Bounds on the magnetization of the Hubbard model on the two-leg ladder at n = 1

Spin-½ electrons move on an infinite one-dimensional lattice with sites A and B in each cell. Each cell's bonds, with the far end's cell offset in brackets, are of two types:
  α (legs): A–A(1), B–B(1)
  β (rungs): A–B
Each site has three bonds.

  H = −Σ_bonds t T_ij + Σ_sites (U/2) q_i²,

with T_ij = Σ_σ (c†_iσ c_jσ + h.c.) and q_i = n_i − 1. Here t = 1 and U = 12. There is n = 1 electron per site. Let m be twice the total Sᶻ per site, and e(m) the lowest energy per site at that m. How large can m be in a ground state, with and without a field term −b m?

Bounds are rounded outwards (lower ones down, upper ones up), the lines' intercepts down and trial values Φ up; a tiny safety margin can shift even round values. Percentages come from the printed numbers, and the percentage of saturation is rounded up.

Lower bounds come from Anderson's argument. In a symmetry-averaged state equivalent terms have equal means, so one cell of H − 2bSᶻ has the same mean as any cluster operator h with the same total coefficient for each type of term. That mean is at least the lowest level of h over all particle numbers. All sites are equivalent. The coefficients are optimized on the sites A0 A1 B1 A2, and then on A0 B0 A1 B1 A2 B2 A3 B3, there with T_ij and S_i·S_j allowed on further pairs (S_i the spin at i), in 10 s a point. Sites are named by position, so B1 is site B of cell 1. Upper bounds are from matrix-product states of bond dimension up to 56. The gap between the two is given relative to the energy 0.2998 that the lowest trial state gains over uncorrelated sites, filled at random so as to minimize just the on-site terms. These have energy 0.

At m = 1/4, with sites numbered from 1 as listed, the coefficients on four sites, at b = 0.19, round to
  h = −2(T_12 + T_24)/2 − T_23 + 1.3(q_1² + q_4²)/2 + 10.05 q_2² + 0.65 q_3² − 0.16(Sᶻ_1 + Sᶻ_4)/2 − 0.52 Sᶻ_2 − 0.08 Sᶻ_3.
With 0, 1, 2, … electrons the lowest levels are about 12.00, 1.39, 0.20, −0.37, −0.878, −0.37, 0.20, 1.39, 12.00. The proved minimum gives e ≥ [−0.8780 + 0.19 × 0.5]/2 = −0.3915. A separate certificate, not shown, has less rounded coefficients, and its own minimum over all particle numbers gives −0.3913.

At m = 3/4, the coefficients on four sites, at b = 0.65, round to
  h = −2(T_12 + T_24)/2 − T_23 + 1.57(q_1² + q_4²)/2 + 9.65 q_2² + 0.78 q_3² − 0.87(Sᶻ_1 + Sᶻ_4)/2 − 1.3 Sᶻ_2 − 0.43 Sᶻ_3.
The levels are about 12.00, 1.39, 0.33, −0.61, −1.300, −0.61, 0.33, 1.39, 12.00. The proved minimum gives e ≥ [−1.3001 + 0.65 × 1.5]/2 ≥ −0.1626. A separate certificate with less rounded coefficients gives −0.1616.

The table's other lower bounds, including all those on 8 sites, come from separate certificates that are not shown. Unless stated otherwise, what follows uses the better lower bound in each row. Full polarization is m = 1. Each certificate holds at every m, as a line of slope b below e(m).
m | lower bound, 4 sites | lower bound, 8 sites | upper bound | gap | the better bound's line
0 | −0.4143 | −0.3160 | −0.2998 | 5.4% | −0.316 − 0.012m
1/4 | −0.3913 | −0.2901 | −0.2735 | 5.5% | −0.3311 + 0.164m
1/3 | −0.3732 | −0.2715 | −0.2578 | 4.6% | −0.3512 + 0.239m
1/2 | −0.3229 | −0.2271 | −0.2151 | 4.0% | −0.3921 + 0.33m
2/3 | −0.2154 | −0.1635 | −0.1564 | 2.4% | −0.4369 + 0.41m
3/4 | −0.1616 | −0.1283 | −0.1210 | 2.4% | −0.5131 + 0.513m
The fully polarized state is a single product state, with e(1) = 0 exactly.

Without a field, no line may lie above a trial energy at the ground state's m. Here the state with m = 0 reaches −0.2998, so m ≤ (−0.2998 + 0.3311)/0.164 ≤ 0.20. That is 20% of saturation at most. The lattice is bipartite with equal sublattices and half filled, so by Lieb's theorem finite periodic samples of even length have singlet ground states. By convexity and spin reversal e(0) is the minimum, so full polarization costs at least 0.0000 + 0.2998 = 0.2998 and at most 0.0000 + 0.3160 = 0.316 per site. To beat the state with m = 3/4, saturation needs b ≥ (0.0000 + 0.1210)/0.25 ≥ 0.484.

In a field, m minimizes e − bm. A line a + sm and a trial value Φ of e − bm then require a + (s − b)m ≤ Φ.
  At b = 0.1 the state with m = 0 reaches −0.2998, so m ≤ (−0.2998 + 0.3512)/(0.239 − 0.1) ≤ 0.37.
  At b = 0.2 the state with m = 1/3 reaches −0.3244, so m ≥ (−0.3244 + 0.3160)/(−0.012 − 0.2) ≥ 0.03 and m ≤ (−0.3244 + 0.3921)/(0.33 − 0.2) ≤ 0.53.
  At b = 0.3 the state with m = 1/2 reaches −0.3651, so m ≥ (−0.3651 + 0.3311)/(0.164 − 0.3) ≥ 0.25 and m ≤ (−0.3651 + 0.4369)/(0.41 − 0.3) ≤ 0.66.
  At b = 0.4 the state with m = 2/3 reaches −0.4230, so m ≥ (−0.4230 + 0.3512)/(0.239 − 0.4) ≥ 0.44 and m ≤ (−0.4230 + 0.5131)/(0.513 − 0.4) ≤ 0.80.

Convexity also brackets the field that holds a given m between chords:
  m = 1/4: b ≥ (−0.2901 + 0.2998)/0.25 ≥ 0.03 and b ≤ (−0.2151 + 0.2901)/0.25 ≤ 0.30
  m = 1/3: b ≥ (−0.2715 + 0.2998)/(1/3) ≥ 0.08 and b ≤ (−0.2151 + 0.2715)/(1/6) ≤ 0.34
  m = 1/2: b ≥ (−0.2271 + 0.2735)/0.25 ≥ 0.18 and b ≤ (−0.1564 + 0.2271)/(1/6) ≤ 0.43
  m = 2/3: b ≥ (−0.1635 + 0.2151)/(1/6) ≥ 0.30 and b ≤ (0.0000 + 0.1635)/(1/3) ≤ 0.50
  m = 3/4: b ≥ (−0.1283 + 0.2151)/0.25 ≥ 0.34 and b ≤ (0.0000 + 0.1283)/0.25 ≤ 0.52